Local energies for two electrons on a graph of eight sites and twelve bonds

The bonds ⟨ij⟩ are 1–2, 1–3, 2–3, 2–4, 3–5, 3–6, 3–7, 3–8, 4–7, 4–8, 5–8, 6–7. An up and a down electron hop with amplitude −t, and have energy U on the same site and V on bonded sites. Enclose the lowest eigenvalue E₀ for
  (a) t = 3 on 1–3, 3–5, 3–6 and 2 elsewhere; U = 12; V = 0
  (b) t = 2; U = 4; V = −1

Bounds are rounded outwards (lower ones down, upper ones up). Percentages come from the rounded numbers as printed.

(a) Let ψ depend on the particles' sites, in the order named. No off-diagonal element is positive, so by Perron–Frobenius some ground state is nonnegative and has every symmetry. Up to the site permutations (1 5 6)(2 8 7) and (1 5)(2 8), and exchanging the electrons, the amplitudes (with their weights) are ψ₁ on [1,1] (3), ψ₂ on [1,2] (6), ψ₃ on [1,3] (6), ψ₄ on [1,4] (6), ψ₅ on [1,5] (6), ψ₆ on [1,7] (12), ψ₇ on [2,2] (3), ψ₈ on [2,3] (6), ψ₉ on [2,4] (6), ψ₁₀ on [2,7] (6), ψ₁₁ on [3,3] (1), ψ₁₂ on [3,4] (2), ψ₁₃ on [4,4] (1). The weight w counts the configurations that share an amplitude. H is symmetric for the squared norm Σ wψ², and ⟨H⟩ = Σ wψ(Hψ)/Σ wψ². On the amplitudes, H acts as
  (Hψ)₁ = 12ψ₁ − 4ψ₂ − 6ψ₃
  (Hψ)₂ = −2ψ₁ − 2ψ₃ − 2ψ₄ − 2ψ₇ − 3ψ₈
  (Hψ)₃ = −3ψ₁ − 2ψ₂ − 6ψ₅ − 4ψ₆ − 2ψ₈ − 3ψ₁₁
  (Hψ)₄ = −2ψ₂ − 4ψ₆ − 2ψ₉ − 3ψ₁₂
  (Hψ)₅ = −6ψ₃ − 4ψ₆
  (Hψ)₆ = −2ψ₃ − 2ψ₄ − 2ψ₅ − 3ψ₈ − 2ψ₁₀
  (Hψ)₇ = −4ψ₂ + 12ψ₇ − 4ψ₈ − 4ψ₉
  (Hψ)₈ = −3ψ₂ − 2ψ₃ − 6ψ₆ − 2ψ₇ − 4ψ₁₀ − 2ψ₁₁ − 2ψ₁₂
  (Hψ)₉ = −2ψ₄ − 2ψ₇ − 4ψ₁₀ − 2ψ₁₂ − 2ψ₁₃
  (Hψ)₁₀ = −4ψ₆ − 4ψ₈ − 4ψ₉
  (Hψ)₁₁ = −18ψ₃ − 12ψ₈ + 12ψ₁₁
  (Hψ)₁₂ = −9ψ₄ − 6ψ₈ − 6ψ₉
  (Hψ)₁₃ = −12ψ₉ + 12ψ₁₃
The row sums are 2, −11, −20, −11, −10, −11, 0, −21, −12, −12, −18, −21, 0, so E₀ ≥ −21 (Gershgorin).

For any positive ψ, the lowest level is a weighted average of the entry-by-entry ratios Hψ/ψ, as the overlap of ψ with that nonnegative ground state shows. So the least ratio is a lower bound (Barta), while ⟨H⟩ is an upper bound. ψ = (2, 3, 5, 3, 3, 3, 2, 5, 3, 3, 6, 5, 2) gives Hψ = (−18, −39, −70, −39, −42, −43, −20, −75, −36, −44, −78, −75, −12), with ratios of about −9, −13, −14, −13, −14, −14.33, −10, −15, −12, −14.67, −13, −15, −6. The least gives E₀ ≥ −15, and ⟨H⟩ = (−108 − 702 − 2100 − 702 − 756 − 1548 − 120 − 2250 − 648 − 792 − 468 − 750 − 24)/(12 + 54 + 150 + 54 + 54 + 108 + 12 + 150 + 54 + 54 + 36 + 50 + 4) = −457/33 ≤ −13.8484.

ψ = (6, 9, 16, 9, 10, 10, 6, 17, 8, 10, 19, 17, 4) gives Hψ = (−60, −125, −227, −125, −136, −141, −64, −243, −112, −140, −264, −231, −48), with ratios of about −10, −13.89, −14.19, −13.89, −13.6, −14.1, −10.67, −14.29, −14, −14, −13.89, −13.59, −12. The least gives E₀ ≥ −243/17 ≥ −14.2942, and ⟨H⟩ = (−1080 − 6750 − 21792 − 6750 − 8160 − 16920 − 1152 − 24786 − 5376 − 8400 − 5016 − 7854 − 192)/(108 + 486 + 1536 + 486 + 600 + 1200 + 108 + 1734 + 384 + 600 + 361 + 578 + 16) ≤ −13.9353.

Hence −14.2942 ≤ E₀ ≤ −13.9353, a gap of 2.6% of the trial energy's depth below the best unsymmetrized configuration (at 0). Numerically (uncertified) E₀ ≈ −13.9526, so the lower bound has 95% of the slack.

(b) Now
  (Hψ)₁ = 4ψ₁ − 4ψ₂ − 4ψ₃
  (Hψ)₂ = −2ψ₁ − ψ₂ − 2ψ₃ − 2ψ₄ − 2ψ₇ − 2ψ₈
  (Hψ)₃ = −2ψ₁ − 2ψ₂ − ψ₃ − 4ψ₅ − 4ψ₆ − 2ψ₈ − 2ψ₁₁
  (Hψ)₄ = −2ψ₂ − 4ψ₆ − 2ψ₉ − 2ψ₁₂
  (Hψ)₅ = −4ψ₃ − 4ψ₆
  (Hψ)₆ = −2ψ₃ − 2ψ₄ − 2ψ₅ − 2ψ₈ − 2ψ₁₀
  (Hψ)₇ = −4ψ₂ + 4ψ₇ − 4ψ₈ − 4ψ₉
  (Hψ)₈ = −2ψ₂ − 2ψ₃ − 4ψ₆ − 2ψ₇ − ψ₈ − 4ψ₁₀ − 2ψ₁₁ − 2ψ₁₂
  (Hψ)₉ = −2ψ₄ − 2ψ₇ − ψ₉ − 4ψ₁₀ − 2ψ₁₂ − 2ψ₁₃
  (Hψ)₁₀ = −4ψ₆ − 4ψ₈ − 4ψ₉
  (Hψ)₁₁ = −12ψ₃ − 12ψ₈ + 4ψ₁₁
  (Hψ)₁₂ = −6ψ₄ − 6ψ₈ − 6ψ₉
  (Hψ)₁₃ = −12ψ₉ + 4ψ₁₃
The row sums are −4, −11, −17, −10, −8, −10, −8, −19, −13, −12, −20, −18, −8, so E₀ ≥ −20.

ψ = (2, 3, 4, 3, 2, 3, 3, 5, 3, 3, 6, 5, 2) gives Hψ = (−20, −37, −56, −34, −28, −34, −32, −71, −41, −44, −84, −66, −28), with ratios of about −10, −12.33, −14, −11.33, −14, −11.33, −10.67, −14.2, −13.67, −14.67, −14, −13.2, −14. The least gives E₀ ≥ −44/3 ≥ −14.6667, and ⟨H⟩ = (−120 − 666 − 1344 − 612 − 336 − 1224 − 288 − 2130 − 738 − 792 − 504 − 660 − 56)/(12 + 54 + 96 + 54 + 24 + 108 + 27 + 150 + 54 + 54 + 36 + 50 + 4) = −9470/723 ≤ −13.0982.

ψ = (5, 8, 13, 8, 7, 8, 8, 16, 10, 10, 20, 15, 7) gives Hψ = (−64, −108, −171, −98, −84, −108, −104, −216, −126, −136, −268, −204, −92), with ratios of about −12.8, −13.5, −13.15, −12.25, −12, −13.5, −13, −13.5, −12.6, −13.6, −13.4, −13.6, −13.14. The least gives E₀ ≥ −68/5 = −13.6, and ⟨H⟩ = (−960 − 5184 − 13338 − 4704 − 3528 − 10368 − 2496 − 20736 − 7560 − 8160 − 5360 − 6120 − 644)/(75 + 384 + 1014 + 384 + 294 + 768 + 192 + 1536 + 600 + 600 + 400 + 450 + 49) ≤ −13.2164.

Hence −13.6 ≤ E₀ ≤ −13.2164, a gap of 3.1% of the trial energy's depth below the best unsymmetrized configuration (at −1). Numerically E₀ ≈ −13.2336, so the lower bound has 96% of the slack.